Casimir inequalities for the spin-(1, 5/2) Heisenberg ladder with unequal diagonals

Each cell n ∈ ℤ has spins aₙ and bₙ of lengths 1 and 5/2 (ħ = 1), and

H = Σₙ [4 (aₙ·aₙ₊₁ + bₙ·bₙ₊₁) + aₙ·bₙ + 2 aₙ·bₙ₊₁ + 6 bₙ·aₙ₊₁].

Bound the ground-state energy per cell, e, in exact rationals by adding angular momenta.

Bounds and percentage ranges are rounded outwards (lower ends down, upper ends up), but a fraction's decimal after ≈ is rounded to the nearest. The gap and percentages come from the printed bounds.

Averaged over n, let x = ⟨aₙ·aₙ₊₁⟩, y = ⟨bₙ·bₙ₊₁⟩, z = ⟨aₙ·bₙ⟩, u = ⟨aₙ·bₙ₊₁⟩ and v = ⟨bₙ·aₙ₊₁⟩, so that e = 4x + 4y + z + 2u + 6v. A block here is two groups of spins, with one coupling inside each and one between them. The pairs in a group of total length A add up to [A(A + 1) − Σs(s + 1)]/2, and groups of lengths A ≥ B have a scalar product in [−B(A + 1), AB]. A block's lowest level is a linear inequality on the means, and a linear program combines these.

Single bonds give x ≥ −2, y ≥ −35/4, z ≥ −7/2, u ≥ −7/2 and v ≥ −7/2, so e ≥ −8 − 35 − 7/2 − 7 − 21 = −149/2 = −74.5.

Blocks of three spins:
- With a₁ + b₁ of length 3/2, 5/2 or 7/2, 7 a₂·(a₁ + b₁) + 2 a₁·b₁ is at least −35/2 − 7 = −49/2, −49/2 − 2 = −53/2 or −63/2 + 5 = −53/2, so 7x + 2z + 7v ≥ −53/2 (the last optimum had −91/2).
- a₂·(a₁ + b₁) ≥ −1×(7/2 + 1), so x + v ≥ −9/2 (was −11/2).
- b₂·(b₁ + b₃) ≥ −5/2×(5 + 1), so y ≥ −15/2 (was −35/4).
- a₂·(b₁ + b₃) ≥ −1×(5 + 1), so u + v ≥ −6 (was −7).
Then e = (1/2)(7x + 2z + 7v) + (1/2)(x + v) + 4y + 2(u + v) ≥ −53/4 − 9/4 − 30 − 12 = −115/2 = −57.5. An optimal point is x = −3/2, y = −15/2, z = 5/2, u = −3, v = −3.

Blocks of four spins:
- a₂·(b₁ + a₃ + b₃) ≥ −1×(6 + 1), so x + u + v ≥ −7 (was −15/2).
- With a₂ + b₂ of length 3/2, 5/2 or 7/2, 7 (b₁ + b₃)·(a₂ + b₂) + 12 a₂·b₂ is at least −63 − 42 = −105, −105 − 12 = −117 or −147 + 30 = −117, so 14y + 12z + 7u + 7v ≥ −117.
- b₂·(b₁ + a₃ + b₃) ≥ −5/2×(6 + 1), so 2y + v ≥ −35/2 (was −18).
Then e = (31/98)(7x + 2z + 7v) + (25/14)(x + u + v) + (3/98)(14y + 12z + 7u + 7v) + (25/14)(2y + v) ≥ −1643/196 − 25/2 − 351/98 − 125/4 = −390/7 ≈ −55.7143. An optimal point is x = −8/7, y = −50/7, z = 2, u = −37/14, v = −45/14.

Blocks of five spins:
- With a₂ + b₂ of length 3/2, 5/2 or 7/2, (a₂ + b₂)·(b₁ + a₃ + b₃) + 2 a₂·b₂ is at least −21/2 − 7 = −35/2, −35/2 − 2 = −39/2 or −49/2 + 5 = −39/2, so x + 2y + 2z + u + 2v ≥ −39/2 (was −41/2).
Then e = (3/14)(x + 2y + 2z + u + 2v) + (2/7)(7x + 2z + 7v) + (25/14)(x + u + v) + (25/14)(2y + v) ≥ −117/28 − 53/7 − 25/2 − 125/4 = −111/2 = −55.5. An optimal point is x = −1, y = −7, z = 5/2, u = −5/2, v = −7/2. Such blocks of six gain nothing in x, y, z, u and v alone.

All two-group blocks of up to six among seven consecutive spins (ordered a₁, b₁, a₂, …), with 12 unknowns, stay at −111/2.

From above, take products of blocks in which two groups at full length are coupled to their least total spin. The projection theorem gives the moments, and a bond between blocks has their product. Periods of 1, 2, 3 and 4 cells were searched.
- Single spins, repeated every two cells: point a₁, b₁ up and a₂, b₂ down. Then x = −1, y = −25/4, z = 5/2, u = −5/2 and v = −5/2, so e ≤ −93/2 = −46.5.
- Pairs: nothing lower was found.
- Up to four spins, repeated every four cells: couple a₁ + b₁ + a₃ (spin 9/2) with a₂ to total spin 7/2, pointing up, so that, for example, ⟨b₁·a₂⟩ = −55/18, ⟨a₁·a₂⟩ = −11/9, ⟨bᶻ₁⟩ = 385/162, ⟨aᶻ₁⟩ = 77/81 and ⟨aᶻ₂⟩ = −7/9; couple b₂ + a₄ + b₄ (spin 6) with b₃ to total spin 7/2, pointing down, so that, for example, ⟨b₃·a₄⟩ = −35/12, ⟨b₂·b₃⟩ = −175/24, ⟨aᶻ₄⟩ = −49/54, ⟨bᶻ₂⟩ = −245/108 and ⟨bᶻ₃⟩ = 35/18. Then x = (−2×11/9 − 2×3773/4374)/4 = −9119/8748, y = (−2×94325/17496 − 2×175/24)/4 = −55475/8748, z = (2×5/2 + 1715/972 + 2695/1458)/4 = 25115/11664, u = (−3×18865/8748 − 245/162)/4 = −23275/11664 and v = (−55/18 − 2×18865/8748 − 35/12)/4 = −89975/34992, so e ≤ −1637659/34992 ≈ −46.8010.

Numerically, locally translation-invariant density matrices on 6 spins certify e ≥ −54.009 (2 s for the best cluster tried), and a matrix-product state of bond dimension 32 certifies e ≤ −52.288 (3 s). The gap between the rational bounds −111/2 and −1637659/34992 is 8.70, about 17% of |e| ≈ 52.288. By the numerical bounds, the rational lower bound's own error is 17 to 37% of that gap.

The matrix-product state has x = −1.081, y = −6.858, z = 2.452, u = −2.435 and v = −3.019 (uncertified). Its excess over −111/2, which includes its own error, is the sum of each inequality's slack times its multiplier:

inequality | slack | multiplier | product
x + 2y + 2z + u + 2v ≥ −39/2 | 1.134 | 3/14 | 0.243
7x + 2z + 7v ≥ −53/2 | 2.704 | 2/7 | 0.773
x + u + v ≥ −7 | 0.465 | 25/14 | 0.830
2y + v ≥ −35/2 | 0.765 | 25/14 | 1.366

These products, from the rounded means, add up to 3.212.

With coupling J on the v bonds, e = 4x + 4y + z + 2u + Jv. Other blocks then matter too, and give x ≥ −3/2, 7x + 7y + 9z + 14u ≥ −351/4, 2x + u ≥ −11/2, x + 2y + 2z + 2u + v ≥ −39/2, 7x + 7y + 8z + 7u + 7v ≥ −78, 2x + v ≥ −11/2 and 2x + u + v ≥ −8.

J | optimal x, y, z, u, v | e ≥
0 to 1/2 | −3/2, −15/2, 41/36, −5/2, −5/18 | −1435/36 − (5/18)J
1/2 to 7/8 | −3/2, −15/2, 23/12, −5/2, −11/6 | −469/12 − (11/6)J
7/8 to 4 | −3/2, −15/2, 5/2, −5/2, −5/2 | −77/2 − (5/2)J
4 to 16 | −1, −7, 5/2, −5/2, −7/2 | −69/2 − (7/2)J